CO₃²⁹⁺ as an irregular cluster: a two-sided bound from Temple's inequality, with the next level bounded by Sturmians

An electron moves around these fixed nuclei, with positions (x, y, z) in bohr:
  1: charge 6 at (0, 0.08, 0.08)
  2: charge 8 at (−0.04, −0.11, 0.03)
  3: charge 8 at (−0.1, 0.06, −0.04)
  4: charge 8 at (0.14, 0.01, −0.02)
E is the ground-state energy. In atomic units, without the constant repulsion between the nuclei, H = −∇²/2 + V, where V is the sum over the nuclei of −(charge)/(distance from the nucleus). Write Δ for ∇².
A variational calculation with many Gaussians gives E ≈ −159.63 (computed). It guides the search, but the proof does not rely on it. The task is to bound E from both sides, without a basis set. Proved bounds are rounded outwards at each step, and the window comes from the printed bounds.

Let E₁ be the next level. On these states (H − E)(H − E₁) ≥ 0, as no level lies between. For a trial state with mean ⟨H⟩ < E₁ and variance σ² = ⟨H²⟩ − ⟨H⟩², that gives
  ⟨H⟩ − σ²/(E₁ − ⟨H⟩) ≤ E ≤ ⟨H⟩ (Temple's inequality).
E₁ may be replaced by a proved lower bound that is still above ⟨H⟩, but not by a variational estimate, which is too high. So first bound E₁ from below.

Let T = (k² − ∇²)/2. By the Birman–Schwinger principle, H has as many levels below −k²/2 as −kT⁻¹V has eigenvalues above k. For one nucleus of charge Z, that operator's eigenvalues are Z/n, and its eigenfunctions are the Sturmians of shell n, which are hydrogen-like orbitals that all have the exponent k. Keep the shells n ≤ N on each nucleus, and raise its other eigenvalues to Z/(N + 1). In the inner product ⟨f|T|g⟩, that gives
  −kT⁻¹V ≤ C + F,
where the number C is the sum of Z/(N + 1) over the nuclei, and F is the sum of Z(1/n − 1/(N + 1)) times the projection on each shell that is kept. F has finite rank, so its eigenvalues are those of a small matrix of the Sturmians' overlaps. These are polynomials times exponentials, such as (1 + kR) exp(−kR) for two 1s Sturmians a distance R apart. If C plus F's second largest eigenvalue on these states is at most k, then E₁ ≥ −k²/2. Here are the smallest such k, rounded up, as shells are added:
  N | size of the matrix | C | k | F's two largest eigenvalues | −k²/2, rounded down
  1 | 4 | 15.000 | 18.9 | 5.073, 3.808 | −179
  2 | 20 | 10.000 | 15.5 | 9.382, 5.421 | −121
  3 | 56 | 7.500 | 14.8 | 12.094, 7.215 | −110
At k = 14.8, the condition was verified in interval arithmetic, which proves E₁ ≥ −110.

Terms that are alike share a coefficient, and are written as sums:
  Σ is over all the nuclei
  Σ_A is over nucleus 1
  Σ_B is over nucleus 2
  Σ_C is over nucleus 3
  Σ_D is over nucleus 4
  Σ_K is over the pair (1, 3), 0.16 apart
  Σ_L is over the pair (1, 2), 0.20 apart
  Σ_M is over the pair (1, 4), 0.19 apart
  Σ_N is over the pair (2, 3), 0.19 apart
  Σ_O is over the pair (2, 4), 0.22 apart
  Σ_P is over the pair (3, 4), 0.25 apart
  Σ_U is over the triple (1, 2, 4)
Inside a sum, a, b and d are the electron's distances from the first, second and third nucleus. So |∇a| = 1 and Δa = 2/a, and c = ∇a·∇b is the cosine of the angle between the directions to the two nuclei. Also r² = x² + y² + z².

Now take ψ = P, with P a combination of Slater-like functions, so that Hψ = VP − ΔP/2. The variance is the mean square of Hψ/ψ − ⟨H⟩, the deviation of the local energy. The tables of regions show where that is large, but do not steer the search. Each round scans a fixed list of functions, with exponents and constants sized from the variational calculation, skipping any that are nearly combinations of those in use. Of the candidates that do not raise ⟨H⟩ too far, it keeps the one that gives the least σ². The others shown are sampled afterwards, favouring a low σ² or ⟨H⟩ but leaving out near-ties with the one kept. These rounds are only computed, and the last state is then treated rigorously.

Using the computed E, draw an exponent at random near 0.9√(−2E), and round it. Start with equal orbitals on all the nuclei, P = Σ(exp(−15a)).
Then ⟨H⟩ ≈ −153 and σ² ≈ 4800. Temple's correction is about 4800/43 ≈ 110.

Round 1. The variance comes from these regions:
  region | probability | share of σ² | mean deviation there
  within 0.05 of nucleus 1 | 4% | 30% | 100
  within 0.05 of nucleus 2 | 4% | 17% | 90
  within 0.05 of nucleus 3 | 4% | 15% | 70
  within 0.05 of nucleus 4 | 3% | 20% | 100
  in between | 81% | 18% | −17
  over 0.2 from every nucleus | 4% | under 0.5% | 1
Some of the candidates have these Laplacians:
  f = Σ_O((a + b) exp(−7.5a − 7.5b)), Δf = Σ_O((2/a − 15(a + b)/a + 2/b − 15(a + b)/b − 30(1 + c) + 112.5(1 + c)(a + b)) exp(−7.5a − 7.5b)).
  f = Σ_N((b² − a²) exp(−20b)), Δf = Σ_N((40a²/b − 120b − 400a² + 80ac + 400b²) exp(−20b)).
  f = exp(−20√(0.05 + r²)), Δf = (400r²/(0.05 + r²) + 20r²/((0.05 + r²)√(0.05 + r²)) − 60/√(0.05 + r²)) exp(−20√(0.05 + r²)).
  f = Σ_N(exp(−7.5a − 7.5b)), Δf = Σ_N((−15/a − 15/b + 112.5(1 + c)) exp(−7.5a − 7.5b)).
With the coefficients that minimize σ² for each of the 90 candidates, the results include:
  function | its coefficient | ⟨H⟩ | σ²
  Σ_O((a + b) exp(−7.5a − 7.5b)) | 27 | −151.46 | 749
  Σ_N((b² − a²) exp(−20b)) | 9.4 | −153.30 | 4270
  exp(−20√(0.05 + r²)) | 110 | −159.05 | 173
  Σ_N(exp(−7.5a − 7.5b)) | 12 | −152.99 | 781
Keep exp(−20√(0.05 + r²)). Rounded, P = Σ(exp(−15a)) + 110 exp(−20√(0.05 + r²)).
Then ⟨H⟩ ≈ −159.1 and σ² ≈ 170. Temple's correction is about 170/49 ≈ 3.5.

Round 2. The variance comes from these regions:
  region | probability | share of σ² | mean deviation there
  within 0.05 of nucleus 1 | 3% | 23% | 11
  within 0.05 of nucleus 2 | 2% | 7% | −18
  within 0.05 of nucleus 3 | 3% | 14% | −26
  within 0.05 of nucleus 4 | 2% | 7% | −4
  in between | 86% | 48% | 1
  over 0.2 from every nucleus | 4% | 1% | 2.3
Some of the candidates have these Laplacians:
  f = Σ_M((a − b) exp(−15a)), Δf = Σ_M((2/a − 2/b − 60 + 30b/a + 225a − 225b + 30c) exp(−15a)).
  f = Σ_M((b − a) exp(−15b)), Δf = Σ_M((−2/a + 2/b − 60 + 30a/b − 225a + 225b + 30c) exp(−15b)).
  f = Σ_O(a² exp(−15b)), Δf = Σ_O((6 − 30a²/b + 225a² − 60ac) exp(−15b)).
  f = Σ_B(a exp(−40a)), Δf = Σ_B((2/a − 160 + 1600a) exp(−40a)).
With the coefficients that minimize σ² for each of the 89 candidates, the results include:
  function | its coefficient | ⟨H⟩ | σ²
  Σ_M((a − b) exp(−15a)) | 1.2 | −159.07 | 127
  Σ_M((b − a) exp(−15b)) | 0.40 | −159.08 | 169
  Σ_N(exp(−7.5a − 7.5b)) | 2.1 | −159.12 | 119
  Σ_O(a² exp(−15b)) | no gain (meaning under about 1%)
  Σ_B(a exp(−40a)) | no gain
Keep Σ_N(exp(−7.5a − 7.5b)). Rounded, P = Σ(exp(−15a)) + 100 exp(−20√(0.05 + r²)) + 2 Σ_N(exp(−7.5a − 7.5b)).
Then ⟨H⟩ ≈ −159.1 and σ² ≈ 120. Temple's correction is about 120/49 ≈ 2.4.

Round 3. The variance comes from these regions:
  region | probability | share of σ² | mean deviation there
  within 0.05 of nucleus 1 | 3% | 19% | 1
  within 0.05 of nucleus 2 | 3% | 3% | −6
  within 0.05 of nucleus 3 | 3% | 8% | −14
  within 0.05 of nucleus 4 | 2% | 9% | −9
  in between | 85% | 60% | 1
  over 0.2 from every nucleus | 4% | 1% | 4
Some of the candidates have these Laplacians:
  f = Σ_N(a² exp(−15b)), Δf = Σ_N((6 − 30a²/b + 225a² − 60ac) exp(−15b)).
  f = Σ_A(exp(−15a)/(0.3 + a)), Δf = Σ_A((−30/(a(0.3 + a)) + 225/(0.3 + a) − 2/(a(0.3 + a)²) + 30/(0.3 + a)² + 2/(0.3 + a)³) exp(−15a)).
  f = y exp(−20√(0.05 + r²)), Δf = (400r²y/(0.05 + r²) + 20r²y/((0.05 + r²)√(0.05 + r²)) − 100y/√(0.05 + r²)) exp(−20√(0.05 + r²)).
With the coefficients that minimize σ² for each of the 88 candidates, the results include:
  function | its coefficient | ⟨H⟩ | σ²
  Σ_N(a² exp(−15b)) | 2.0 | −159.11 | 117
  Σ_U(exp(−5a − 5b − 5d)) | 3.6 | −159.13 | 93.7
  Σ_A(exp(−15a)/(0.3 + a)) | −0.054 | −159.14 | 105
  y exp(−20√(0.05 + r²)) | 120 | −159.25 | 106
Keep Σ_U(exp(−5a − 5b − 5d)). Rounded, P = Σ(exp(−15a)) + 80 exp(−20√(0.05 + r²)) + 3 Σ_N(exp(−7.5a − 7.5b)) + 4 Σ_U(exp(−5a − 5b − 5d)).
Then ⟨H⟩ ≈ −159.1 and σ² ≈ 96. Temple's correction is about 96/49 ≈ 2.0.

Round 4. The variance comes from these regions:
  region | probability | share of σ² | mean deviation there
  within 0.05 of nucleus 1 | 3% | 13% | 1
  within 0.05 of nucleus 2 | 3% | 1% | −4
  within 0.05 of nucleus 3 | 3% | 18% | −23
  within 0.05 of nucleus 4 | 2% | 5% | −12
  in between | 85% | 61% | 1
  over 0.2 from every nucleus | 4% | 2% | 6
Some of the candidates have these Laplacians:
  f = Σ_M(exp(−15a − 7.5b)), Δf = Σ_M((−30/a − 15/b + 281.25 + 225c) exp(−15a − 7.5b)).
  f = Σ_P(exp(−7.5a − 7.5b)), Δf = Σ_P((−15/a − 15/b + 112.5(1 + c)) exp(−7.5a − 7.5b)).
  f = Σ_C(a² exp(−20a)), Δf = Σ_C((6 − 120a + 400a²) exp(−20a)).
  f = Σ_K(exp(−15b)/(0.1 + a)), Δf = Σ_K((−30/(b(0.1 + a)) + 225/(0.1 + a) − 2/(a(0.1 + a)²) + 30c/(0.1 + a)² + 2/(0.1 + a)³) exp(−15b)).
With the coefficients that minimize σ² for each of the 87 candidates, the results include:
  function | its coefficient | ⟨H⟩ | σ²
  y exp(−20√(0.05 + r²)) | 170 | −159.37 | 75.2
  Σ_M(exp(−15a − 7.5b)) | −0.72 | −159.09 | 85.9
  Σ_P(exp(−7.5a − 7.5b)) | 3.4 | −159.22 | 64.2
  Σ_A(exp(−15a)/(0.3 + a)) | −0.068 | −159.13 | 77.1
  Σ_C(a² exp(−20a)) | −30 | −159.13 | 88.3
  Σ_M((a − b) exp(−15a)) | 1.0 | −159.15 | 76.4
  Σ_K(exp(−15b)/(0.1 + a)) | 0.11 | −159.32 | 71.5
Keep Σ_P(exp(−7.5a − 7.5b)). Rounded, P = Σ(exp(−15a)) + 40 exp(−20√(0.05 + r²)) + 4 Σ_N(exp(−7.5a − 7.5b)) + 6 Σ_U(exp(−5a − 5b − 5d)) + 3 Σ_P(exp(−7.5a − 7.5b)).
Then ⟨H⟩ ≈ −159.2 and σ² ≈ 65. Temple's correction is about 65/49 ≈ 1.3.

Round 5. The variance comes from these regions:
  region | probability | share of σ² | mean deviation there
  within 0.05 of nucleus 1 | 3% | 13% | −6
  within 0.05 of nucleus 2 | 3% | 2% | −4
  within 0.05 of nucleus 3 | 3% | 8% | −11
  within 0.05 of nucleus 4 | 2% | 1% | within ±0.5
  in between | 85% | 71% | within ±0.5
  over 0.2 from every nucleus | 4% | 5% | 9
Some of the candidates have these Laplacians:
  f = Σ_M(exp(−15b)/(0.3 + a)), Δf = Σ_M((−30/(b(0.3 + a)) + 225/(0.3 + a) − 2/(a(0.3 + a)²) + 30c/(0.3 + a)² + 2/(0.3 + a)³) exp(−15b)).
  f = Σ_D(exp(−15a)/(0.1 + a)), Δf = Σ_D((−30/(a(0.1 + a)) + 225/(0.1 + a) − 2/(a(0.1 + a)²) + 30/(0.1 + a)² + 2/(0.1 + a)³) exp(−15a)).
  f = x² exp(−15√(0.02 + r²))/(0.02 + r²), Δf = (2/(0.02 + r²) − 105x²/((0.02 + r²)√(0.02 + r²)) − 14x²/(0.02 + r²)² + 225r²x²/(0.02 + r²)² + 75r²x²/((0.02 + r²)²√(0.02 + r²)) + 8r²x²/(0.02 + r²)³) exp(−15√(0.02 + r²)).
  f = Σ_A(a² exp(−40a)), Δf = Σ_A((6 − 240a + 1600a²) exp(−40a)).
  f = Σ_K((a − b)² exp(−7.5a − 7.5b)), Δf = Σ_K((4(a − b)/a − 15(a − b)²/a − 4(a − b)/b − 15(a − b)²/b + 4(1 − c) + 112.5(1 + c)(a − b)²) exp(−7.5a − 7.5b)).
With the coefficients that minimize σ² for each of the 86 candidates, the results include:
  function | its coefficient | ⟨H⟩ | σ²
  Σ_M(exp(−15b)/(0.3 + a)) | −0.057 | −159.24 | 62.8
  Σ_D(exp(−15a)/(0.1 + a)) | −0.0063 | −159.23 | 63.0
  y exp(−20√(0.05 + r²)) | 130 | −159.33 | 56.8
  x² exp(−15√(0.02 + r²))/(0.02 + r²) | no gain
  Σ_A(a² exp(−40a)) | 130 | −159.27 | 56.3
  Σ_K((a − b)² exp(−7.5a − 7.5b)) | −17 | −159.23 | 54.9
Keep Σ_K((a − b)² exp(−7.5a − 7.5b)). Rounded, P = Σ(exp(−15a)) + 30 exp(−20√(0.05 + r²)) + 3 Σ_N(exp(−7.5a − 7.5b)) + 5 Σ_U(exp(−5a − 5b − 5d)) + 3 Σ_P(exp(−7.5a − 7.5b)) − 20 Σ_K((a − b)² exp(−7.5a − 7.5b)).
Then ⟨H⟩ ≈ −159.2 and σ² ≈ 56. Temple's correction is about 56/49 ≈ 1.1.

Round 6. The variance comes from these regions:
  region | probability | share of σ² | mean deviation there
  within 0.05 of nucleus 1 | 3% | 9% | −11
  within 0.05 of nucleus 2 | 3% | 3% | within ±0.5
  within 0.05 of nucleus 3 | 3% | 15% | −16
  within 0.05 of nucleus 4 | 2% | 14% | 10
  in between | 85% | 52% | within ±0.5
  over 0.2 from every nucleus | 4% | 7% | 9
Some of the candidates have these Laplacians:
  f = Σ_C(exp(−15a)/(0.3 + a)), Δf = Σ_C((−30/(a(0.3 + a)) + 225/(0.3 + a) − 2/(a(0.3 + a)²) + 30/(0.3 + a)² + 2/(0.3 + a)³) exp(−15a)).
  f = Σ_M(exp(−15a)/(0.3 + b)), Δf = Σ_M((−30/(a(0.3 + b)) + 225/(0.3 + b) − 2/(b(0.3 + b)²) + 30c/(0.3 + b)² + 2/(0.3 + b)³) exp(−15a)).
  f = Σ_M(b² exp(−15a)), Δf = Σ_M((6 − 30b²/a + 225b² − 60bc) exp(−15a)).
  f = Σ_L(exp(−15a)/(0.1 + b)), Δf = Σ_L((−30/(a(0.1 + b)) + 225/(0.1 + b) − 2/(b(0.1 + b)²) + 30c/(0.1 + b)² + 2/(0.1 + b)³) exp(−15a)).
With the coefficients that minimize σ² for each of the 85 candidates, the results include:
  function | its coefficient | ⟨H⟩ | σ²
  Σ_K(exp(−15b)/(0.1 + a)) | 0.13 | −159.44 | 28.8
  Σ_C(exp(−15a)/(0.3 + a)) | 0.089 | −159.31 | 43.8
  Σ_M(exp(−15a)/(0.3 + b)) | 0.040 | −159.25 | 54.3
  Σ_M(b² exp(−15a)) | no gain
  Σ_L(exp(−15a)/(0.1 + b)) | 0.035 | −159.26 | 53.8
Keep Σ_K(exp(−15b)/(0.1 + a)). Rounded, P = Σ(exp(−15a)) + 50 exp(−20√(0.05 + r²)) + 2.5 Σ_N(exp(−7.5a − 7.5b)) + 5 Σ_U(exp(−5a − 5b − 5d)) + Σ_P(exp(−7.5a − 7.5b)) − 30 Σ_K((a − b)² exp(−7.5a − 7.5b)) + 0.13 Σ_K(exp(−15b)/(0.1 + a)).
Then ⟨H⟩ ≈ −159.43 and σ² ≈ 29. Temple's correction is about 29/49 ≈ 0.59.

Round 7. The variance comes from these regions:
  region | probability | share of σ² | mean deviation there
  within 0.05 of nucleus 1 | 3% | 11% | −10
  within 0.05 of nucleus 2 | 3% | 3% | −3
  within 0.05 of nucleus 3 | 3% | 13% | −5
  within 0.05 of nucleus 4 | 2% | 9% | 1
  in between | 85% | 56% | 0.2
  over 0.2 from every nucleus | 4% | 8% | 7
Some of the candidates have these Laplacians:
  f = Σ_L((a + b)² exp(−7.5a − 7.5b)), Δf = Σ_L((4(a + b)/a − 15(a + b)²/a + 4(a + b)/b − 15(a + b)²/b + 4(1 + c) − 60(1 + c)(a + b) + 112.5(1 + c)(a + b)²) exp(−7.5a − 7.5b)).
  f = Σ_M(a exp(−15b)), Δf = Σ_M((2/a − 30a/b + 225a − 30c) exp(−15b)).
  f = Σ_K(exp(−12a − 3b)), Δf = Σ_K((−24/a − 6/b + 153 + 72c) exp(−12a − 3b)).
  f = Σ_K((b² − a²) exp(−20b)), Δf = Σ_K((40a²/b − 120b − 400a² + 80ac + 400b²) exp(−20b)).
  f = Σ_K(exp(−15a)/(0.1 + b)), Δf = Σ_K((−30/(a(0.1 + b)) + 225/(0.1 + b) − 2/(b(0.1 + b)²) + 30c/(0.1 + b)² + 2/(0.1 + b)³) exp(−15a)).
With the coefficients that minimize σ² for each of the 84 candidates, the results include:
  function | its coefficient | ⟨H⟩ | σ²
  Σ_L((a + b)² exp(−7.5a − 7.5b)) | −2.7 | −159.46 | 27.0
  y exp(−20√(0.05 + r²)) | 120 | −159.54 | 22.4
  Σ_M(a exp(−15b)) | −0.93 | −159.49 | 24.3
  Σ_K(exp(−12a − 3b)) | 0.60 | −159.53 | 19.8
  Σ_K((b² − a²) exp(−20b)) | 3.5 | −159.45 | 27.4
  Σ_K(exp(−15a)/(0.1 + b)) | 0.057 | −159.49 | 23.8
Keep Σ_K(exp(−12a − 3b)). Rounded, P = Σ(exp(−15a)) + 30 exp(−20√(0.05 + r²)) + 3.5 Σ_N(exp(−7.5a − 7.5b)) + 6 Σ_U(exp(−5a − 5b − 5d)) + 2.4 Σ_P(exp(−7.5a − 7.5b)) − 40 Σ_K((a − b)² exp(−7.5a − 7.5b)) + 0.16 Σ_K(exp(−15b)/(0.1 + a)) + 0.6 Σ_K(exp(−12a − 3b)).
Then ⟨H⟩ ≈ −159.53 and σ² ≈ 20. Temple's correction is about 20/50 ≈ 0.40.
One more round still finds a gain, but only seven rounds were planned, so stop here.

For the last state kept, integration with interval arithmetic on boxes, with separate bounds at the nuclei and far away, gives −159.561 ≤ ⟨H⟩ ≤ −159.503 and σ² ≤ 20.4. Temple's correction is at most 20.4/49.5 ≤ 0.413, which proves −159.974 ≤ E ≤ −159.503, a window of 0.47.